Half molecule, half atom: a lower bound for masses 1, 0.8 and 0.1 and charges −1, −1 and 2

In the 3D continuum (ħ = 1), three particles with masses 1, 0.8 and 0.1 and charges −1, −1 and 2 have
H = p₁²/2 + 5p₂²/8 + 5p₃² + 1/r₁₂ − 2/r₁₃ − 2/r₂₃.
E is the bottom of the spectrum at zero total momentum.

Final and intermediate bounds are rounded outwards (lower ones down, upper ones up), with their coefficients and those of P rounded in the safe direction. Gaps come from the printed bounds.

1. The split. H is the sum of a molecule with 1 and 2 fixed and an atom with 3 fixed, so E is at least the sum of their lowest energies:
H′ = 5p₃² + 1.76(0.55/r₁₂ − 1/r₁₃ − 1/r₂₃),
H″ = p₁²/2 + 5p₂²/8 + 0.032/r₁₂ − 0.24/r₁₃ − 0.24/r₂₃.
By scaling, H′ is at least 0.1·1.76² times the least value of ε + 0.55/R, where ε is the lowest level of h = −∇²/2 − 1/r₁ − 1/r₂ with centres R apart.

2. The molecule at a few distances. Put ξ = (r₁ + r₂)/R, η = (r₂ − r₁)/R, x = η² and ψ = (ξ + c)^σ·e^(−pξ)P(x), with σ = 2R/(2p) − 1. Then hψ/ψ + 2p²/R² = (GP/P − f)/(2r₁r₂), where y = 1/(ξ + c),
f = σ[2pc + σ + 1 − 2(p(c² − 1) + cσ)y + (σ − 1)(c² − 1)y²] and GP = (1 − x)(p²P − 2P′ − 4xP″) + 4xP′.
By Barta's inequality, P > 0 and GP ≥ P·max f prove that h is at least −2p²/R². P comes from the power series, and a polynomial is nonnegative on [0, 1] if its coefficients' running sums are.
R = 0.73, p = 0.653: σ = 1.46/1.306 − 1 ≈ 0.11792, and c = 0.94 gives f ≤ 0.2766 − 0.0082y + 0.0122y² ≤ 0.2766 for 0 < y ≤ 1/1.94. P = 1 + 0.0749x has GP − 0.2766P = 0.000009 + 0.0342116941x − 0.0319380341x² ≥ 0. So R²ε ≥ −0.852818.
R = 1, p = 0.856: σ = 2/1.712 − 1 ≈ 0.16822, and c = 0.92 gives f ≤ 0.4615 − 0.0078y + 0.0215y² ≤ 0.4633 for 0 < y ≤ 1/1.92. P = 1 + 0.134x has GP − 0.4633P = 0.001436 + 0.107368424x − 0.098186624x² ≥ 0. So R²ε ≥ −1.465472.
R = 1.7, p = 1.31: σ = 3.4/2.62 − 1 ≈ 0.29771, and c = 0.9 gives f ≤ 1.089 − 0.011y + 0.040y² ≤ 1.095 for 0 < y ≤ 1/1.9. P = 1 + 0.3105x + 0.0283x² has GP − 1.095P = 0.0001 + 0.00015155x + 0.05072808x² − 0.04856563x³ ≥ 0. So R²ε ≥ −3.4322.
R = 2.6, p = 1.83: σ = 5.2/3.66 − 1 ≈ 0.42077, and c = 0.9 gives f ≤ 1.984 − 0.026y + 0.047y² ≤ 1.984 for 0 < y ≤ 1/1.9. P = 1 + 0.68x + 0.13x² has GP − 1.984P = 0.0049 + 0.099232x + 0.500185x² − 0.435357x³ ≥ 0. So R²ε ≥ −6.6978.

3. Between them. R²ε is concave, since in units of R the operator R²h is linear in R. So it lies above its chords, and for U = ε + 0.55/R:
R ≤ 0.52: the united atom gives R²ε ≥ −2R², and U ≥ −0.943.
0.52 to 0.73: R²ε ≥ 0.231 − 1.486R, so U ≥ 0.231/R² − 0.936/R ≥ −0.946, with the minimum at R = 0.52.
0.73 to 1: R²ε ≥ 0.804 − 2.270R, so U ≥ 0.804/R² − 1.72/R ≥ −0.920, with the minimum at R ≈ 0.935.
1 to 1.7: R²ε ≥ 1.344 − 2.810R, so U ≥ 1.344/R² − 2.26/R ≥ −0.951, with the minimum at R ≈ 1.19.
1.7 to 2.6: R²ε ≥ 2.737 − 3.629R, so U ≥ 2.737/R² − 3.079/R ≥ −0.866, with the minimum at R ≈ 1.78.
R ≥ 2.6: ε rises with R (Lieb and Simon), so U ≥ −6.6978/2.6² ≥ −0.991.
So H′ ≥ −0.1·1.76²·0.991 ≥ −0.3070.

4. The atom. Without 0.032/r₁₂ the ground state is exp(−0.24r₁₃ − 0.192r₂₃), at −0.0288 − 0.02304 = −0.05184, and the next level is 0.01728 higher. The bare ground state has ⟨r₁₂⟩ = 3/0.48 + 3/0.384 − (3·0.24² + 7·0.24·0.192 + 3·0.192²)/(2·0.432³) ≤ 10.31, so by Cauchy–Schwarz 0.032/r₁₂ is at least 0.032/10.31 times its projector. That lifts this one state and leaves the next level where it is.
H″ ≥ −0.05184 + min(0.032/10.31, 0.01728) ≥ −0.0488. Together, E ≥ −0.3070 − 0.0488 = −0.3558.

5. Bazley's bound on the whole of H. With p₃² dropped, the bare state exp(−2r₁₃ − 1.6r₂₃) has ⟨r₁₂⟩ ≤ 1.237, and the same projection gives E ≥ −3.6 + min(1/1.237, 1.2) ≥ −2.7916.

6. A trial state. Any state's mean energy bounds E from above. Put r₁₂ = x + y, r₁₃ = x + z, r₂₃ = y + z, with volume r₁₂r₁₃r₂₃ dx dy dz. For the weight exp(−αx − βy − γz), let Π = αβγ. In units of 1/Π³, the overlap (the integral of 1) is 2(α + β + γ)(αβ + αγ + βγ) − 4Π, and the integral of 1/r₁₂ is 2α²β² + (α + β + γ)Π. By parts, ψ = e^(−F) has ⟨p²⟩ = ⟨∇²F⟩/2. Take ψ = exp(−r₁₂/2 − r₁₃ − r₂₃).
ψ² has (α, β, γ) = (3, 3, 4), Π = 36 and overlap 2·10·33 − 4·36 = 516. 1/r₁₂ gives 2·9² + 360 = 522, 1/r₁₃ gives 2·12² + 360 = 648 and 1/r₂₃ gives 2·12² + 360 = 648.
Then p₁² gives (1/2)·522 + 648 = 909, p₂² gives (1/2)·522 + 648 = 909 and p₃² gives 648 + 648 = 1296. The kinetic energy is (1/2)·909 + (5/8)·909 + 5·1296 = 60021/8 and the net attraction is −522 + 2·648 + 2·648 = 2070.
Multiplying the exponents by λ gives ⟨H⟩ ≤ 14.540λ² − 4.0116λ. At λ ≈ 0.1380, E ≤ −4.0116²/(4·14.540) ≤ −0.2767.

Result: −0.3558 ≤ E ≤ −0.2767. Relative to the trial state's total binding, 0.2767, the gaps are 28.6% (molecule plus atom) and 909% (Bazley). A large basis gives −0.2951 (uncertified), 0.0607 above the lower bound and 0.0184 below the upper.

Second case. Three particles with masses 1, 0.8 and 0.1 and charges −1, −1 and 4 have
H = p₁²/2 + 5p₂²/8 + 5p₃² + 1/r₁₂ − 4/r₁₃ − 4/r₂₃.

1. The split.
H′ = 5p₃² + 3.28(0.3/r₁₂ − 1/r₁₃ − 1/r₂₃),
H″ = p₁²/2 + 5p₂²/8 + 0.016/r₁₂ − 0.72/r₁₃ − 0.72/r₂₃.
By scaling, H′ is at least 0.1·3.28² times the least value of ε + 0.3/R, where ε is the lowest level of h = −∇²/2 − 1/r₁ − 1/r₂ with centres R apart.

2. The molecule at a few distances.
R = 0.59, p = 0.542: σ = 1.18/1.084 − 1 ≈ 0.088561, and c = 0.94 gives f ≤ 0.1867 − 0.0035y + 0.0094y² ≤ 0.1874 for 0 < y ≤ 1/1.94. P = 1 + 0.05x has GP − 0.1874P = 0.006364 + 0.0115542x − 0.0146882x² ≥ 0. So R²ε ≥ −0.587528.
R = 1, p = 0.856: σ = 2/1.712 − 1 ≈ 0.16822, and c = 0.92 gives f ≤ 0.4615 − 0.0078y + 0.0215y² ≤ 0.4633 for 0 < y ≤ 1/1.92. P = 1 + 0.134x has GP − 0.4633P = 0.001436 + 0.107368424x − 0.098186624x² ≥ 0. So R²ε ≥ −1.465472.
R = 1.8, p = 1.37: σ = 3.6/2.74 − 1 ≈ 0.31387, and c = 0.9 gives f ≤ 1.187 − 0.013y + 0.041y² ≤ 1.192 for 0 < y ≤ 1/1.9. P = 1 + 0.3424x + 0.0343x² has GP − 1.192P = 0.0001 + 0.00040976x + 0.06684151x² − 0.06437767x³ ≥ 0. So R²ε ≥ −3.7538.

3. Between them. R²ε is concave, since in units of R the operator R²h is linear in R. So it lies above its chords, and for U = ε + 0.3/R:
R ≤ 0.40: the united atom gives R²ε ≥ −2R², and U ≥ −1.25.
0.40 to 0.59: R²ε ≥ 0.243 − 1.409R, so U ≥ 0.243/R² − 1.109/R ≥ −1.266, with the minimum at R ≈ 0.438.
0.59 to 1: R²ε ≥ 0.676 − 2.142R, so U ≥ 0.676/R² − 1.842/R ≥ −1.255, with the minimum at R ≈ 0.734.
1 to 1.8: R²ε ≥ 1.395 − 2.861R, so U ≥ 1.395/R² − 2.561/R ≥ −1.176, with the minimum at R ≈ 1.09.
R ≥ 1.8: ε rises with R (Lieb and Simon), so U ≥ −3.7538/1.8² ≥ −1.159.
So H′ ≥ −0.1·3.28²·1.266 ≥ −1.363.

4. The atom. Without 0.016/r₁₂ the ground state is exp(−0.72r₁₃ − 0.576r₂₃), at −0.2592 − 0.20736 = −0.46656, and the next level is 0.15552 higher. The bare ground state has ⟨r₁₂⟩ = 3/1.44 + 3/1.152 − (3·0.72² + 7·0.72·0.576 + 3·0.576²)/(2·1.296³) ≤ 3.435, so by Cauchy–Schwarz 0.016/r₁₂ is at least 0.016/3.435 times its projector.
H″ ≥ −0.46656 + min(0.016/3.435, 0.15552) ≥ −0.462. Together, E ≥ −1.363 − 0.462 = −1.825.

5. Bazley's bound on the whole of H. With p₃² dropped, the bare state exp(−4r₁₃ − 3.2r₂₃) has ⟨r₁₂⟩ ≤ 0.6183, and the same projection gives E ≥ −14.4 + min(1/0.6183, 4.8) ≥ −12.783.

6. A trial state. Take ψ = exp(−3r₁₂/2 − 2r₁₃ − 2r₂₃).
ψ² has (α, β, γ) = (7, 7, 8), Π = 392 and overlap 2·22·161 − 4·392 = 5516. 1/r₁₂ gives 2·49² + 8624 = 13426, 1/r₁₃ gives 2·56² + 8624 = 14896 and 1/r₂₃ gives 2·56² + 8624 = 14896.
Then p₁² gives (3/2)·13426 + 2·14896 = 49931, p₂² gives (3/2)·13426 + 2·14896 = 49931 and p₃² gives 2·14896 + 2·14896 = 59584. The kinetic energy is (1/2)·49931 + (5/8)·49931 + 5·59584 = 2832739/8 and the net attraction is −13426 + 4·14896 + 4·14896 = 105742.
Multiplying the exponents by λ gives ⟨H⟩ ≤ 64.194λ² − 19.170λ. At λ ≈ 0.1493, E ≤ −19.170²/(4·64.194) ≤ −1.431.

Result: −1.825 ≤ E ≤ −1.431. Relative to the trial state's total binding, 1.431, the gaps are 27.5% (molecule plus atom) and 793% (Bazley). A large basis gives −1.486 (uncertified).